Zero-range trimers of two identical ⁸⁸Sr bosons and one ⁴He atom

Two identical ⁸⁸Sr bosons and one ⁴He atom are at rest in the continuum, with orbital angular momentum L = 0. Units are such that ħ²/2m = 1/22 and 1. The ⁸⁸Sr–⁴He and ⁸⁸Sr–⁸⁸Sr pairs have zero-range s-wave forces, which act only while the third particle's wave number q is below Λ = 1. The scattering length is a₁ = −30, −200, −3000, ∞, 1000, 300 or 10 for the first, with a₂ = −50. Enclose the trimers' energies E = −B.

Bounds and ranges are rounded outwards (lower ends down, upper ends up), with λ and each entry of Schur's maximum rounded up. Percentage excesses come from the printed bounds.

Counting levels. Below the dimer threshold, the number of levels under −B equals the number of eigenvalues above 1 of the Skorniakov–Ter-Martirosian kernel K(q, q′) on 0 < q < Λ (Birman–Schwinger). With k = ħ²/2m, a pair ij and its spectator l have kinetic energy κp² + νq², where κ = kᵢ + kⱼ and ν = kₗ + kᵢkⱼ/κ, and d(q) is the pair's inverse scattering amplitude. Passing a particle k from a pair κ to a pair κ′ contributes w/(π sin φ) times the Legendre function Q₀(z) = artanh(1/z), where sin φ = k/√(κκ′) and w counts the exchanges:
⁸⁸Sr–⁴He has κ = 23/22 and ν ≈ 0.08893, so d₁(q) = √(0.08507q² + (22/23)B) − 1/a₁;
⁸⁸Sr–⁸⁸Sr has κ = 1/11 and ν = 45/44, so d₂(q) = √((45/4)q² + 11B) − 1/a₂;
w = 1 and sin φ ≈ 0.9565 give K₁₁ ≈ 0.3328 Q₀[((23/22)q² + (23/22)q′² + B)/(2qq′)]/√(d₁(q) d₁(q′));
w = √2 and sin φ ≈ 0.1474 give K₁₂ ≈ 3.053 Q₀[((1/11)q² + (23/22)q′² + B)/((1/11)qq′)]/√(d₁(q) d₂(q′)).
K is symmetric, and its other blocks vanish. These decimals are rounded, and everything is calculated from the unrounded κ, ν and sin φ.

Scale invariance. At B = 1/a = 0 and without the cut-off, each block multiplies q^(is − 1/2) by 2w sinh(φs)/[s sin 2φ cosh(πs/2)], with q measured in units of √κ. At s = 0 these form the matrix [4.5696, 1.4351; 1.4351, 0], whose top eigenvalue is at most λ = 4.983. It falls to 1 at s₀ ∈ [1.99934, 1.99935], so when every a is infinite there is an Efimov tower, with energy ratios tending to exp(2π/s₀) ≈ 23.16. Since Q₀ is positive and falls as B grows, Schur's test rules out levels below −B if d(q) ≥ λq√(ν/κ) for all q < Λ. Take a₁ = 300, where the threshold is at B ≈ 1.162×10⁻⁵. The worst q is Λ, so B ≤ max of κ(λΛ√(ν/κ) + 1/a)² − νΛ², that is of 2.13 and 24.4.

Sharper tests. A trace of K² or K⁴ below 1 also excludes levels. For two-sided bounds, K is interpolated at n Gauss points on each of about 12 panels (more at shallower depths). Analyticity bounds the error in the Hilbert–Schmidt norm by a δ ∝ 3⁻ⁿ, and no eigenvalue moves by more. For the lowest level:
test | B ≥ | B ≤ | its excess over the best lower bound | time
Schur's test | – | 24.4 | 36968% | <0.01 s
tr K² < 1 | – | 0.068175 | 3.6% | 0.3 s
tr K⁴ < 1 | – | 0.065861 | 0.056% | 0.2 s
n = 7, δ ≈ 0.063 | 0.056 | 0.078 | 18% | 0.3 s
n = 10, δ ≈ 0.0023 | 0.0654 | 0.0663 | 0.72% | 0.3 s
n = 14, δ ≈ 2.9×10⁻⁵ | 0.065819 | 0.065830 | 0.0088% | 0.5 s
n = 19, δ ≈ 1.2×10⁻⁷ | 0.06582424 | 0.06582436 | 0.00018% | 0.7 s
At that level K's largest eigenvalues in size are about 1.000, 0.176, −0.068, 0.046 and 0.014; all but the 1 are slack in the traces. The leading eigenvector is 94% ⁸⁸Sr–⁴He and 6% ⁸⁸Sr–⁸⁸Sr. As the depth below threshold shrinks, the three highest eigenvalues rise (uncertified; the trace runs over all, unrounded):
depth | first | second | third | tr K²
7 | 0.0110 | 3.1×10⁻⁵ | 9.5×10⁻⁸ | 0.0001218
0.7 | 0.1716 | 0.00816 | 0.00054 | 0.02963
0.07 | 0.9682 | 0.1671 | 0.0430 | 0.9717
0.007 | 2.215 | 0.6815 | 0.2732 | 5.491
0.0007 | 3.197 | 1.386 | 0.6669 | 12.85
7×10⁻⁶ | 4.999 | 3.152 | 1.882 | 41.06
7×10⁻⁸ | 10.92 | 4.543 | 3.031 | 155.9

The spectrum, with n = 19 (14 for the last column) and up to five levels. Depths are measured from the threshold.
a₁ | threshold B | depths of the levels | any other is shallower than
−30 | 0 | [0.05233, 0.05234]; [0.0001933, 0.0001934] | 9×10⁻¹¹
−200 | 0 | [0.06261, 0.06262]; [0.001703, 0.001704]; [1.812×10⁻⁵, 1.814×10⁻⁵] | 9×10⁻¹¹
−3000 | 0 | [0.06440, 0.06441]; [0.002074, 0.002075]; [8.270×10⁻⁵, 8.271×10⁻⁵]; [2.530×10⁻⁶, 2.531×10⁻⁶] | 9×10⁻¹¹
∞ | 0 | [0.06453, 0.06454]; [0.002102, 0.002103]; [8.878×10⁻⁵, 8.880×10⁻⁵]; [3.740×10⁻⁶, 3.742×10⁻⁶]; [1.565×10⁻⁷, 1.566×10⁻⁷] | –
1000 | 1.045×10⁻⁶ | [0.06491, 0.06492]; [0.002185, 0.002186]; [0.0001071, 0.0001072]; [7.512×10⁻⁶, 7.513×10⁻⁶]; [8.154×10⁻⁷, 8.156×10⁻⁷] | –
300 | 1.162×10⁻⁵ | [0.06581, 0.06582]; [0.002377, 0.002378]; [0.0001486, 0.0001487]; [1.502×10⁻⁵, 1.503×10⁻⁵]; [1.320×10⁻⁶, 1.321×10⁻⁶] | –
10 | 0.01045 | [0.09889, 0.09890]; [0.007726, 0.007727]; [0.0004199, 0.0004200] | 1×10⁻⁶
At a₁ = −30, −200 and −3000 the trimer is Borromean, as no pair binds.